Two qubits with XX coupling, and one mode with longitudinal coupling

With Pauli matrices X, Y, Z and an untruncated oscillator a, in units of a's quantum,
H = 0.25(Z₁ + Z₂) + X₁X₂ + a†a + 0.4Z₁(a + a†).
Bound the ground energy E from below, by sums of squares and by constraints on the ground state's moments.

Bounds are rounded outwards (lower ones down, upper ones up). Gaps and percentages come from the printed numbers, unless stated otherwise.

H is real and commutes with Z₁Z₂. A Ritz state with up to 6 quanta gives E ≤ −1.19353455, which is S ≈ 0.0755 below the uncoupled level at −1.118. Dropping the square A†A with A = 0.4Z₁ + a leaves −0.16 + 0.25(Z₁ + Z₂) + X₁X₂, so E ≥ −1.2781, a gap of 1.1 S.

Any other squares A†A may be dropped too, if what remains acts on the qubits alone. Letting A combine a, a† and qubit operators of the same symmetry gives −1.1952, closing 98% of that gap. Further terms in A, the best pair first, with the runners-up in brackets:
X₁X₂a and X₁X₂a†: −1.19404, 99% closed (in their place, the pair with Y₁Y₂a would reach about −1.19404 and that with Z₁a −1.19425).
Z₁a and Z₁a†: −1.193557, 99.97% closed (in their place, the pair with Z₂a would reach about −1.193557 and that with iX₁Y₂a −1.193557).

Pruned and rounded, such a certificate is H = R + Σ Qᵢⱼvᵢ†vⱼ, with Q positive semidefinite and given by its lower triangle:
v = (Z₁, X₁X₂, iY₁X₂, Y₁Y₂, a, a†),
Q = [0.499; −0.104, 0.041; 0.5, −0.125, 0.544; 0.104, −0.023, 0.125, 0.041; 0.298, 0.028, 0.116, −0.028, 0.974; 0.102, −0.028, 0.116, 0.028, 0, 0.026].
Expanding reproduces H's terms with oscillators, here up to adjoints:
Z₁a: 0.298 + 0.102 = 0.4
a†a: 0.974 + 0.026 = 1
X₁X₂a: 0.028 − 0.028 = 0
iY₁X₂a: −0.116 + 0.116 = 0
Y₁Y₂a: −0.028 + 0.028 = 0
What remains is R = −1.151 − 0.046Z₁Z₂, whose lowest eigenvalue gives E ≥ −1.197. This short version closes 96% of the first gap.

Allowing every A that is linear in the oscillator is the same as minimizing ⟨H⟩ over moments of degree 2 with all ⟨A†A⟩ ≥ 0, and gives −1.193557. An eigenstate also has ⟨[H, O]⟩ = 0, which that optimum violates. Of the most violated cases, these four gain most, with shares from unrounded bounds:
[H, Z₂a²] = −0.8Z₁Z₂a − 2Z₂a² − 2iX₁Y₂a² has the mean −0.0013. Imposed alone, it closes 1.0% of what is left.
[H, Z₁a²] = −0.8a − 2Z₁a² − 2iY₁X₂a² has the mean −0.0013. Imposed alone, it closes 1.0% of what is left.
[H, X₁X₂a] = 0.4iY₁X₂ − X₁X₂a + 0.5i(X₁Y₂a + Y₁X₂a) + 0.8i(Y₁X₂a² + Y₁X₂a†a) has the mean 3.9e-4. Imposed alone, it closes under 1% of what is left.
[H, Y₁Y₂a] = −0.4iX₁Y₂ − 0.5i(X₁Y₂a + Y₁X₂a) − Y₁Y₂a − 0.8i(X₁Y₂a² + X₁Y₂a†a) has the mean −3.9e-4. Imposed alone, it closes under 1% of what is left.
A ground state has ⟨O†[H, O]⟩ ≥ 0 as well, since O cannot lower its energy. One case limits the fourth moment:
O = a²: ⟨0.8Z₁a†²a + 2a†²a²⟩ ≤ 0.

In the table O runs over the products whose commutator fits the degree, and ⟨Oᵢ†[H, Oⱼ]⟩ is a positive matrix.
constraints | moments | lower bound | gap/S | time
degree 2: squares | 27 | −1.193557 | 3.0e-4 | 10 ms
and [H, O] | 27 | −1.193547 | 1.6e-4 | 10 ms
and O†[H, O] | 27 | −1.193547 | 1.6e-4 | 40 ms
degree 4: squares alone | 65 | −1.193557 | 3.0e-4 | 30 ms
and O†[H, O] for O = a² | 65 | −1.19353474 | 2.5e-6 | 30 ms
and [H, O] | 65 | −1.19353470 | 2.0e-6 | 30 ms
and O†[H, O] | 65 | −1.19353456* | 1.3e-7 | 0.1 s
*Proved, but the solver was too inaccurate to tell whether these constraints give more.
Squares of degree 4 alone gain nothing, as their quartic terms cannot cancel. The solver's residuals are bounded with the ground state's ‖aᵏψ‖ ≤ 0.4ᵏ, which follows from taking those powers for O. Maximizing ⟨H⟩ under the last row's constraints gives E ≤ −1.1935345 with no trial state.

With ⟨H⟩ held below the Ritz bound, the sixth row encloses these moments of the equal mixture of ground states:
moment | first row's optimum (uncertified) | proved
⟨Z₁⟩ | −0.511 | [−0.5108, −0.5107]
⟨Z₂⟩ | −0.511 | [−0.5108, −0.5107]
⟨X₁X₂⟩ | −0.833 | [−0.8335, −0.8334]
⟨Z₁a⟩ | −0.199 | [−0.1991, −0.1990]
⟨a²⟩ | 0.080 | [0.0796, 0.0797]
⟨a†a⟩ | 0.055 | [0.0546, 0.0547]